Excited levels of a Klapisch-type model potential, bounded by tangent power laws

In the continuum in three dimensions, H = −½∇² + V(r) in atomic units, with V(r) = −(1 + 10e^(−4r) + 10r e^(−2r))/r. A level (n,ℓ) has n radial nodes and angular momentum ℓ. Bound (1,4), (2,3), (4,0), (3,4), (6,0) and (8,1), with errors relative to each level's binding energy.

Bounds are rounded outwards (lower ones down, upper ones up). Errors and gaps come from the printed numbers; errors marked "under" are worst cases, rounded up.

Here V′ = 1/r² + 20e^(−2r) + 10(1 + 4r)e^(−4r)/r² is positive, and V″ = −2/r³ − 40e^(−2r) − 20(1 + 4r + 8r²)e^(−4r)/r³. If V is a convex function of h(r), each tangent c + a h lies below V and bounds every level from below, by min–max. Concavity gives upper bounds. Any contact radius t is valid. The tables round the best t, and give the tangent's a and c, the level in the potential a h, and the bound that results. Errors are measured from the middle of the node count's intervals, in the last table.

For h = −1/r, rV″ + 2V′ = 40(1 − r − 4e^(−2r))e^(−2r) is negative, so V is concave in h. Then a = 1 + 20t²e^(−2t) + (10 + 40t)e^(−4t) and c = (20t − 10)e^(−2t) + 40e^(−4t). The Coulomb levels give E ≤ c − 0.5a²/N², with N = n + ℓ + 1. This is best where t³V′ = t + 20t³e^(−2t) + 10t(1 + 4t)e^(−4t) equals N².
level | N | t | a | c | level of a h | upper | error
(1,4) | 6 | 36 | 1.00000000 | 4×10⁻²⁹ | −0.0138888889 | −0.013888888 | under 0.0004%
(2,3) | 6 | 36 | 1.000000 | 4×10⁻²⁹ | −0.01388889 | −0.0138888 | 0.024%
(4,0) | 5 | 25 | 1.000 | 9×10⁻²⁰ | −0.02000 | −0.0199 | 50%
(3,4) | 8 | 64 | 1.0000000 | 3×10⁻⁵³ | −0.0078125000 | −0.007812499 | 0.00028%
(6,0) | 7 | 49 | 1.000 | 3×10⁻⁴⁰ | −0.010204 | −0.0102 | 37%
(8,1) | 10 | 100 | 1.000 | 3×10⁻⁸⁴ | −0.005000 | −0.00499 | 18%

From below, V ≥ −11/r gives E ≥ −60.5/N²: −1.69 for (1,4), −1.69 for (2,3), −2.42 for (4,0), −0.946 for (3,4), −1.24 for (6,0) and −0.605 for (8,1).

A validated node count gives the true levels. They are shown with the gap between the best bounds above and the uncertified mean radius:
level | E between | envelope gap | ⟨r⟩
(1,4) | −0.01388893 and −0.01388891 | 12100% | 44.0
(2,3) | −0.01389208 and −0.01389207 | 12100% | 48.0
(4,0) | −0.04008 and −0.04007 | 5990% | 18.8
(3,4) | −0.007812521 and −0.007812520 | 12000% | 86.0
(6,0) | −0.01632 and −0.01631 | 7540% | 46.0
(8,1) | −0.006115 and −0.006114 | 9810% | 122

Of the five steps between these levels in order of energy, the envelopes prove none. Concavity in −1/r itself (Baumgartner–Grosse–Martin) puts (2,3) below (1,4), in fact by 3.2×10⁻⁶.